Masses 1, 1 and 1 with charges 1, 3 and 3 in a 3D trap, at coupling 0.2

In the 3D continuum (ħ = 1), with no exchange symmetry imposed,
H = p₁²/2 + p₂²/2 + p₃²/2 + r₁²/2 + 3r₂²/2 + 3r₃²/2 + 0.6/r₁₂ + 0.6/r₁₃ + 1.8/r₂₃.
Bound the lowest energy E.

Final and intermediate bounds are rounded outwards (lower ones down, upper ones up), with their coefficients rounded in the safe direction. Gaps come from the printed bounds.

1. No repulsion. Dropping the positive repulsion leaves independent oscillators, so E ≥ (3/2)(1 + √3 + √3) ≥ 6.696.

2. Tangents. By convexity in r², g/r ≥ 3g/(2d) − gr²/(2d³):
d = 1.7: 0.6/r₁₂ ≥ 0.5294 − 0.123r₁₂²/2
d = 1.7: 0.6/r₁₃ ≥ 0.5294 − 0.123r₁₃²/2
d = 1.5: 1.8/r₂₃ ≥ 1.8 − 0.534r₂₃²/2
The potential is then at least 2.8588 + Σ Kᵢⱼrᵢ·rⱼ/2, with K = [0.754, 0.123, 0.123; 0.123, 2.343, 0.534; 0.123, 0.534, 2.343].

3. A sum of squares. For symmetric B and the mass matrix M, Σ ‖(∇ⱼ + (Br)ⱼ)ψ‖²/(2mⱼ) ≥ 0 says that the kinetic energy plus r·BM⁻¹Br/2 is at least (3/2)Σ Bᵢᵢ/mᵢ. B = [0.86, 0.05, 0.05; 0.05, 1.51, 0.18; 0.05, 0.18, 1.51] leaves
K − BM⁻¹B = [0.0094, −0.0045, −0.0045; −0.0045, 0.028, −0.0121; −0.0045, −0.0121, 0.028],
which is diagonally dominant, hence nonnegative. Dropping it, E ≥ 2.8588 + (3/2)(0.86 + 1.51 + 1.51) ≥ 8.678.

4. A Gaussian trial state. In exp(−r·Cr/20), ⟨pᵢ²⟩ = 0.15Cᵢᵢ, and each Cartesian component has the covariance 5C⁻¹. A component of rᵢⱼ has the variance σ² = 5(C⁻¹ᵢᵢ + C⁻¹ⱼⱼ − 2C⁻¹ᵢⱼ), and ⟨1/rᵢⱼ⟩ = √(2/π)/σ. Take C = [8, 1, 1; 1, 15, 2; 1, 2, 15], whose leading minors are 8, 119, 1742, with C⁻¹ = [221, −13, −13; −13, 119, −15; −13, −15, 119]/1742.
Kinetic energy: 0.075(8 + 15 + 15) = 2.85
Trap: (15/2)(221 + 3·119 + 3·119)/1742 ≤ 4.0256
Repulsion: √(696.8/π)·(0.6/√366 + 0.6/√366 + 1.8/√268) ≤ 2.5717
So E ≤ 2.85 + 4.0256 + 2.5717 ≤ 9.448.

Result: 8.678 ≤ E ≤ 9.448. The gap is 28.0% of the trial energy's rise above step 1, 2.752.

Second case. With no exchange symmetry imposed,
H = p₁²/2 + p₂²/2 + p₃²/2 + r₁²/2 + 3r₂²/2 + 3r₃²/2 + 1.5/r₁₂ + 1.5/r₁₃ + 4.5/r₂₃.

1. No repulsion. As in the last case.

2. Tangents. By convexity in r², g/r ≥ 3g/(2d) − gr²/(2d³):
d = 2: 1.5/r₁₂ ≥ 1.125 − 0.188r₁₂²/2
d = 2: 1.5/r₁₃ ≥ 1.125 − 0.188r₁₃²/2
d = 1.7: 4.5/r₂₃ ≥ 3.9705 − 0.916r₂₃²/2
The potential is then at least 6.2205 + Σ Kᵢⱼrᵢ·rⱼ/2, with K = [0.624, 0.188, 0.188; 0.188, 1.896, 0.916; 0.188, 0.916, 1.896].

3. A sum of squares. B = [0.77, 0.08, 0.08; 0.08, 1.32, 0.34; 0.08, 0.34, 1.32] leaves
K − BM⁻¹B = [0.0183, −0.0064, −0.0064; −0.0064, 0.0316, 0.012; −0.0064, 0.012, 0.0316],
which is diagonally dominant, hence nonnegative. Dropping it, E ≥ 6.2205 + (3/2)(0.77 + 1.32 + 1.32) ≥ 11.335.

4. A Gaussian trial state. Take C = [7, 1, 1; 1, 13, 4; 1, 4, 13], whose leading minors are 7, 90, 1053, with C⁻¹ = [153, −9, −9; −9, 90, −27; −9, −27, 90]/1053.
Kinetic energy: 0.075(7 + 13 + 13) = 2.475
Trap: (15/2)(153 + 3·90 + 3·90)/1053 ≤ 4.9359
Repulsion: √(421.2/π)·(1.5/√261 + 1.5/√261 + 4.5/√234) ≤ 5.5564
So E ≤ 2.475 + 4.9359 + 5.5564 ≤ 12.968.

Result: 11.335 ≤ E ≤ 12.968. The gap is 26.0% of the trial energy's rise above step 1, 6.272.

Third case. With no exchange symmetry imposed,
H = p₁²/2 + p₂²/2 + p₃²/2 + r₁²/2 + 3r₂²/2 + 3r₃²/2 + 3/r₁₂ + 3/r₁₃ + 9/r₂₃.

1. No repulsion. Dropping the positive repulsion leaves independent oscillators, so E ≥ (3/2)(1 + √3 + √3) ≥ 6.69.

2. Tangents. By convexity in r², g/r ≥ 3g/(2d) − gr²/(2d³):
d = 2.1: 3/r₁₂ ≥ 2.142 − 0.324r₁₂²/2
d = 2: 3/r₁₃ ≥ 2.25 − 0.375r₁₃²/2
d = 2: 9/r₂₃ ≥ 6.75 − 1.125r₂₃²/2
The potential is then at least 11.142 + Σ Kᵢⱼrᵢ·rⱼ/2, with K = [0.301, 0.324, 0.375; 0.324, 1.551, 1.125; 0.375, 1.125, 1.5].

3. A sum of squares. B = [0.48, 0.14, 0.19; 0.14, 1.13, 0.49; 0.19, 0.49, 1.1] leaves
K − BM⁻¹B = [0.0149, 0.0055, 0.0062; 0.0055, 0.0144, 0.0057; 0.0062, 0.0057, 0.0138],
which is diagonally dominant, hence nonnegative. Dropping it, E ≥ 11.142 + (3/2)(0.48 + 1.13 + 1.1) ≥ 15.20.

4. A Gaussian trial state. Take C = [5, 2, 2; 2, 11, 5; 2, 5, 11], whose leading minors are 5, 51, 432, with C⁻¹ = [96, −12, −12; −12, 51, −21; −12, −21, 51]/432.
Kinetic energy: 0.075(5 + 11 + 11) = 2.025
Trap: (15/2)(96 + 3·51 + 3·51)/432 ≤ 6.980
Repulsion: √(172.8/π)·(3/√171 + 3/√171 + 9/√144) ≤ 8.966
So E ≤ 2.025 + 6.980 + 8.966 ≤ 17.98.

Result: 15.20 ≤ E ≤ 17.98. The gap is 24.6% of the trial energy's rise above step 1, 11.29.